Order of two Bloch levels at k = (1/2, 1/2, 0) in a body-centred tetragonal lattice with space group I4₁22

A particle in the infinite continuum has H = −∇² + V, with

V = −0.5 C₁
C₁ = cos(2x + y) sin z − cos(2x − y) cos z − cos(x + 2y) sin z − cos(x − 2y) cos z

The coordinates are the phases bᵢ·r of the conventional cell's reciprocal basis, so ∇² = ∂x² + ∂y² + 1.5∂z², with energies in units of ħ²b₁²/2m. Reciprocal vectors G = (h, j, l) have integer entries with h + j + l even, and |G|² = h² + j² + 1.5l².

At Bloch vector k = (1/2, 1/2, 0), sector A is odd under (x, y, z) → (−x, −y, z) and (−y, −x, −z). Sector B is even under (−x, −y, z) and (−y, −x, −z). Bound their lowest levels, E_A and E_B, and Δ = E_B − E_A.

Bounds are rounded outwards (lower ones down, upper ones up), and each term in a sum's upper bound is rounded up. Percentages and bounds on Δ come from the printed numbers.

Term by term V ≥ −(0.5×4) = −2, and subdividing the cell proves V ≥ v = −1.25.

Sector A has symmetrized waves of kinetic energy 0.5, 2, 2.5, …, of which four are needed.

function | kinetic energy t | mean square
f₁ = sin(x/2 + y/2) | 0.5 | 1/2
f₂ = sin(3x/2 + y/2) sin z − sin(x/2 + 3y/2) sin z | 4 | 1/2
f₃ = sin(5x/2 − y/2) cos z − sin(x/2 − 5y/2) cos z | 8 | 1/2
f₄ = sin(5x/2 + 3y/2) sin z − sin(3x/2 + 5y/2) sin z | 10 | 1/2

C₁f₁ = −(1/2) f₂ − (1/2) f₃ + (1/2) f₄
Vf₁ = 0.25 f₂ + 0.25 f₃ − 0.25 f₄

So f₁ has energy θ = 0.5, and squared couplings (after normalization) w₂ = 0.25² = 0.0625, w₃ = 0.25² = 0.0625 and w₄ = 0.25² = 0.0625. Orthogonal to f₁, H ≥ t + v ≥ 2 − 1.25 = 0.75. By the Schur complement, any E below 0.75 with Σ w/(t + v − E) ≤ θ − E is a lower bound. At E = 0.455 the sum is 0.0625/2.295 + 0.0625/6.295 + 0.0625/8.295 ≤ 0.0273 + 0.0100 + 0.0076 = 0.0449, and θ − E = 0.045, so E_A ≥ 0.455. Temple's inequality, with variance Σw = 0.1875 and the second level at least 0.75, gives 0.5 − 0.1875/0.25 ≥ −0.250. V averages 0 in f₂, so f₁ + u f₂ has energy (0.5 + 0.5 u + 4 u²)/(1 + u²), and u = −0.071 gives E_A ≤ 0.483.

Sector B starts at t = 0.5, 2, 2.5, …, of which five are needed.

function | t | mean square
g₁ = cos(x/2 + y/2) | 0.5 | 1/2
g₂ = cos(3x/2 + y/2) sin z − cos(x/2 + 3y/2) sin z | 4 | 1/2
g₃ = cos(3x/2 − 3y/2) cos z | 6 | 1/4
g₄ = cos(5x/2 − y/2) cos z + cos(x/2 − 5y/2) cos z | 8 | 1/2
g₅ = cos(5x/2 + 3y/2) sin z − cos(3x/2 + 5y/2) sin z | 10 | 1/2

C₁g₁ = (1/2) g₂ − g₃ − (1/2) g₄ + (1/2) g₅
Vg₁ = −0.25 g₂ + 0.5 g₃ + 0.25 g₄ − 0.25 g₅

Here θ = 0.5, and w₂ = 0.25² = 0.0625, w₃ = 0.5²/2 = 0.125, w₄ = 0.25² = 0.0625 and w₅ = 0.25² = 0.0625. E must stay below 2 − 1.25 = 0.75. At E = 0.426 the sum is 0.0625/2.324 + 0.125/4.324 + 0.0625/6.324 + 0.0625/8.324 ≤ 0.0269 + 0.0290 + 0.0099 + 0.0076 = 0.0734, and θ − E = 0.074, so E_B ≥ 0.426. Temple's inequality, with variance Σw = 0.3125, gives 0.5 − 0.3125/0.25 ≥ −0.750. V averages 0 in g₃, so g₁ + u g₃ has energy (0.5 + 0.5 u + 3 u²)/(1 + 0.5 u²), and u = −0.091 gives E_B ≤ 0.478.

So far −0.057 ≤ Δ ≤ 0.023, which leaves the order open. Now let P project on a sector's n functions of least kinetic energy, listed above or not. Ritz's upper bound ignores the rest. Schur's lower bound keeps the couplings to them, but lowers V to −1.25 among them. Aronszajn's lowers W = V + 1.25 ≥ 0 to WP(PWP)⁻¹PW, and also bounds the second level, which Temple's inequality needs.

sector | n | Ritz (upper) | Schur | Aronszajn | Temple | (upper − best lower)/splitting | time
A | 1 | 0.500 | 0.455 | 0.456 | −0.251 | 196% | 5 ms
A | 3 | 0.500 | 0.455 | 0.456 | 0.364 | 196% | 4 ms
A | 7 | 0.483 | 0.464 | 0.464 | 0.394 | 85% | 5 ms
A | 16 | 0.467230 | 0.467136 | 0.467138 | 0.466333 | 0.41% | 7 ms
A | 37 | 0.467161 | 0.467143 | 0.467143 | 0.466911 | 0.080% | 9 ms
A | 85 | 0.46714480 | 0.46714477 | 0.46714477 | 0.46714421 | 0.00013% | 26 ms
B | 1 | 0.500 | 0.426 | 0.430 | −0.751 | 312% | 4 ms
B | 3 | 0.500 | 0.426 | 0.430 | 0.270 | 312% | 3 ms
B | 7 | 0.460 | 0.442 | 0.442 | 0.369 | 80% | 4 ms
B | 16 | 0.44490 | 0.44469 | 0.44469 | 0.44282 | 0.94% | 5 ms
B | 37 | 0.444736 | 0.444709 | 0.444709 | 0.444330 | 0.12% | 9 ms
B | 85 | 0.44471045 | 0.44471038 | 0.44471038 | 0.44470915 | 0.00031% | 20 ms

Hence −0.02243442 ≤ Δ ≤ −0.02243432, and B is lower. Among all the levels at this k (uncertified), E_A is band 2 and E_B is band 1.

First-order perturbation theory gives Δ = 0, missing the splitting. Second order gives 0.5 − 0.0625/3.5 − 0.0625/7.5 − 0.0625/9.5 ≈ 0.467231 for A, which is provably too high, by about 0.38% of |Δ|. For B it gives 0.5 − 0.0625/3.5 − 0.125/5.5 − 0.0625/7.5 − 0.0625/9.5 ≈ 0.444503, which is provably too low, by about 0.92% of |Δ|.

Against E_B ≈ 0.44471, at n = 7 the Ritz value, 0.45971, is 0.01500 too high and the Schur bound, 0.44215, is 0.00256 too low. The omitted part of the state has mean kinetic energy 8.8 and mean potential −0.1 (uncertified), where the bound assumes −1.25. Giving every omitted function the least of their kinetic energies, 6.5, makes the Schur bound 0.43334, which multiplies its error by 4.4. Using the floor −2 instead makes the Schur bound 0.44007, which multiplies its error by 1.8.